Exactly solvable pieces for the spin-3/2 Heisenberg model on a six-coordinated tetragonal net, J = (1, 1/2)

Spins 3/2 sit on an infinite six-coordinated tetragonal net. Its 3D cell has eight sites (A1 to A8), and A5(0,1,0) is A5 shifted by (0,1,0) cells. Each cell's 24 bonds form two symmetry classes:
class 1, J₁ = 1: A1–A5, A1–A5(0,1,0), A2–A3, A2–A3(−1,0,0), A4–A7(0,1,0), A4–A7(1,1,0), A6–A8, A6–A8(0,−1,0) (making chains)
class 2, J₂ = 1/2: A1–A2, A1–A2(1,1,1), A1–A4, A1–A4(0,1,1), A2–A8, A2–A8(1,0,1), A3–A5(1,0,0), A3–A5(0,−1,−1), A3–A6, A3–A6(1,0,1), A4–A8(1,0,0), A4–A8(1,0,1), A5–A7, A5–A7(0,1,1), A6–A7, A6–A7(0,0,−1) (making separate nets)
H = Σ J Sᵢ·Sⱼ counts each bond once, with ħ = 1. Bound the ground-state energy per site, e.

Decimal bounds are rounded outwards (lower ones down, upper ones up). Gaps and percentages come from the printed numbers.

Let cₖ be the mean of ⟨S·S⟩ over class k. The classes have 1 and 2 bonds per site, so e = c₁ + c₂. An operator inequality on a small piece, averaged over its symmetry copies, constrains c₁ and c₂ in any state. Minimizing e under such constraints gives a lower bound. A piece's sites are numbered as listed, and a sum of spins shares its letter with its quantum number.

Single bonds allow −15/4 ≤ c₁, c₂ ≤ 9/4, so e ≥ −15/2, with the optimum c = (−15/4, −15/4).

Stars.
(a) On the four-arm star {A1, A2, A4, A5, A5(0,1,0)}, K = S₂+S₃+S₄+S₅ and T = S₁+K give S₁·K = (1/2)T(T+1) − (1/2)K(K+1) − 15/8, with minimum −21/2 at (K, T) = (6, 9/2) (next −9 at (5, 7/2), then −15/2 at (4, 5/2)). Its bonds 1–4, 1–5 (class 1) and 1–2, 1–3 (class 2) give 2c₁ + 2c₂ ≥ −21/2, which the last optimum's −15 violates.
By (a), e = (1/2)(2c₁ + 2c₂) ≥ −21/4, now at c = (−3, −9/4).

Complete multipartite pieces.
(b) On the square {A1, A3(−1,0,0), A2, A5} (opposite corners first), K = S₁+S₂, L = S₃+S₄ and T = K+L give K·L = (1/2)T(T+1) − (1/2)L(L+1) − (1/2)K(K+1), with minimum −12 at (K, L, T) = (3, 3, 0) (next −11 at (3, 3, 1)). Its bonds 1–4, 2–3 (class 1) and 1–3, 2–4 (class 2) give 2c₁ + 2c₂ ≥ −12, which the last optimum's −21/2 satisfies.
They gain nothing, as c = (−3, −9/4) still satisfies both inequalities kept for these pieces. The other is 4c₂ ≥ −12, from equal weights on the square {A1, A8(1,0,1), A2, A4} (opposite corners first).

Trial states give upper bounds.
Put A2, A4, A5 and A6 down and A1, A3, A7 and A8 up in every cell. Then 8 of 8 and 16 of 16 bonds are antiparallel, so c = (−9/4, −9/4) and e ≤ −9/2 = −4.5.
On each antiparallel bond, with i up and j down, now apply exp(−2iθ SˣᵢSʸⱼ), and write s = sin θ, u = cos θ. These gates commute, and a partner of spin S shortens a site's mean spin by u^(2S). Summing 2S over a site's partners gives m = 18. With g = uᵐ⁻¹, a gated bond's ⟨S·S⟩ is multiplied by gᵢgⱼ + s(gᵢ + gⱼ):
  c₁ = −(9/4)u³⁴ − (9/2)su¹⁷
  c₂ = −(9/4)u³⁴ − (9/2)su¹⁷
At s = 0.06, c ≈ (−2.3780, −2.3780) and e ≤ −4.7560.

Each row keeps the pieces above it, except in the last column. Gaps run from the exact fractions above to the −4.7560 of the gated state, relative to its magnitude.
pieces added | inequalities kept for these pieces (the strongest for each left side) | e ≥ | gap | e ≥ from these and single bonds
single bonds | 4 | −7.5000 | 58% | −7.5000
stars | 6 | −5.2500 | 10% | −5.2500
complete multipartite pieces | 2 | −5.2500 | 10% | −6.0000
The last column also rests on:
  for complete multipartite pieces, e = (1/2)(2c₁ + 2c₂) ≥ −6
Of the inequalities kept in all rows together, five aren't printed above, as no bound in the table needs them.

So −5.2500 ≤ e ≤ −4.7560. With e ≤ −4.7560, single bonds and the lettered inequalities force c₁ ≤ −1.006; c₂ ≤ −1.006.

Varying J₂ alone also uses:
  2c₁ ≥ −6, from equal weights on the two-arm star {A1, A5, A5(0,1,0)}
  4c₂ ≥ −21/2, from equal weights on the four-arm star {A1, A2, A4, A4(0,1,1), A2(1,1,1)}
  2c₁ + 4c₂ ≥ −15, from equal weights on the six-arm star {A1, A2, A4, A5, A5(0,1,0), A4(0,1,1), A2(1,1,1)}
The bound is then a broken line:
J₂ | optimal c | e ≥
0 to 1 | (−3, −9/4) | −3 − (9/2)J₂
1 to 2 | (−9/4, −21/8) | −9/4 − (21/4)J₂